Weighted clusters for the spin-1 Heisenberg model on the three-dimensional Lieb lattice

Spins 1 sit on the infinite three-dimensional Lieb lattice (a simple cubic lattice with an extra site on every bond). Its 3D cell has four sites (A, B1 to B3), and B1(0,1,0) is B1 shifted by (0,1,0) cells. Each cell's six bonds are equivalent, with J = 1: A–B1, A–B1(0,1,0), A–B2, A–B2(0,0,1), A–B3, A–B3(−1,0,0).
H = Σ J Sᵢ·Sⱼ counts each bond once, with ħ = 1. Bound the ground-state energy per site, e.

Bounds are rounded outwards (lower ones down, upper ones up), and a tiny safety margin can shift even round values. Gaps and percentages come from the printed numbers.

Let c be the mean of ⟨S·S⟩ over the bonds. Then e = 1.5 c. Adding angular momenta shows 6c ≥ −7 on a six-arm star (A, B1, B2, B3, B1(0,1,0), B2(0,0,1), B3(−1,0,0)). Multiplying by 0.25 gives e ≥ −1.7500.

Any state bounds e from above. These repeat a unit along the given cell vectors, perhaps with commuting or disjoint gates on top, so that interval arithmetic can evaluate them on the infinite lattice.
optimized unit | repeated by | e ≤
four unentangled spins | (1,0,0) (0,1,0) (0,0,1) | −1.5 + 10⁻⁶
four spins with 6 commuting gates exp(−iθSᶻSᶻ), one a bond, in local axes | (1,0,0) (0,1,0) (0,0,1) | −1.6989
two 10-site clusters | (1,0,1) (1,−1,−1) (0,2,−1) | −1.6296
one 8-site cluster joined by two 3-site gates | (1,0,0) (0,1,0) (0,0,2) | −1.6993

For Anderson's cluster bound, spread one cell's total coupling, 6 for c, over the matching terms in a cluster, to make an operator W. Averaged over its symmetry copies, ⟨W⟩ = 4e in the ground state, so e ≥ λ/4 for its lowest eigenvalue λ. The weights can be tuned, and other terms added with weights that cancel over equivalent places, since neither changes that average. These are six of 20 clusters tried with tuned weights, each the best trade-off of bound and simplicity in its size range, except V, picked as a weaker contrast:
I, B1 with its two neighbours: B1, A, A(0,−1,0)
II, A with four of its six neighbours: A, B2, B3, B2(0,0,1), B3(−1,0,0)
III, A with its six neighbours: A, B1, B2, B3, B1(0,1,0), B2(0,0,1), B3(−1,0,0)
IV, A with its six neighbours and one further site: A, B1, B1(0,1,0), A(0,−1,0), B2, B3, B2(0,0,1), B3(−1,0,0)
V, an octagon: A, B1, A(0,−1,0), B2(0,−1,0), A(0,−1,−1), B1(0,0,−1), A(0,0,−1), B2
VI, A with its six neighbours and two further sites: A, B1, B1(0,1,0), A(0,−1,0), A(0,1,0), B2, B3, B2(0,0,1), B3(−1,0,0)

The table has certified lower bounds on e, with the number of free weights in brackets. The gap is from a row's best bound to the best trial state's energy, relative to that energy's magnitude, 1.6993.
cluster | sites | bonds | equal weights | tuned weights | added pair terms | added four-site terms | gap | seconds
I | 3 | 2 | −2.2501 | none free | none free | not run | 32% | <0.1
II | 5 | 4 | −1.8751 | none free | none free | none free | 10% | <0.1
III | 7 | 6 | −1.7501 | none free | none free | none free | 3.0% | <0.1
IV | 8 | 7 | −1.8318 | −1.7501 (3) | −1.7501 (12) | −1.7501 (28) | 3.0% | 0.5
V | 8 | 8 | −2.1257 | none free | none free | none free | 25% | <0.1
VI | 9 | 8 | −1.8951 | −1.7501 (2) | −1.7501 (8) | not run | 3.0% | 1
The 7 sites of III beat the 8 of V by 0.3756.

Number the sites of III from 1 to 7. Equal weights put 1 for c on 1–2, 1–3, 1–4, 1–5, 1–6, 1–7. For total Sᶻ = 3, 4, 5, 6, 7, W's lowest levels are −7.0000, −7.0000, −7.0000, −1.0000, 6.0000, and no other sector goes below the least of them. Interval Cholesky factorization proves W ≥ −7.0001, so e ≥ −1.7501.

No cluster here improves on the −1.7500 worked out above. So −1.7500 ≤ e ≤ −1.6993, which is 0.1993 to 0.2500 below the unentangled state's −1.5. Quantum Monte Carlo on 864 sites at temperature 1/20 gives an uncertified −1.7192 ± 0.0004, 61% of the way from the lower bound to the upper.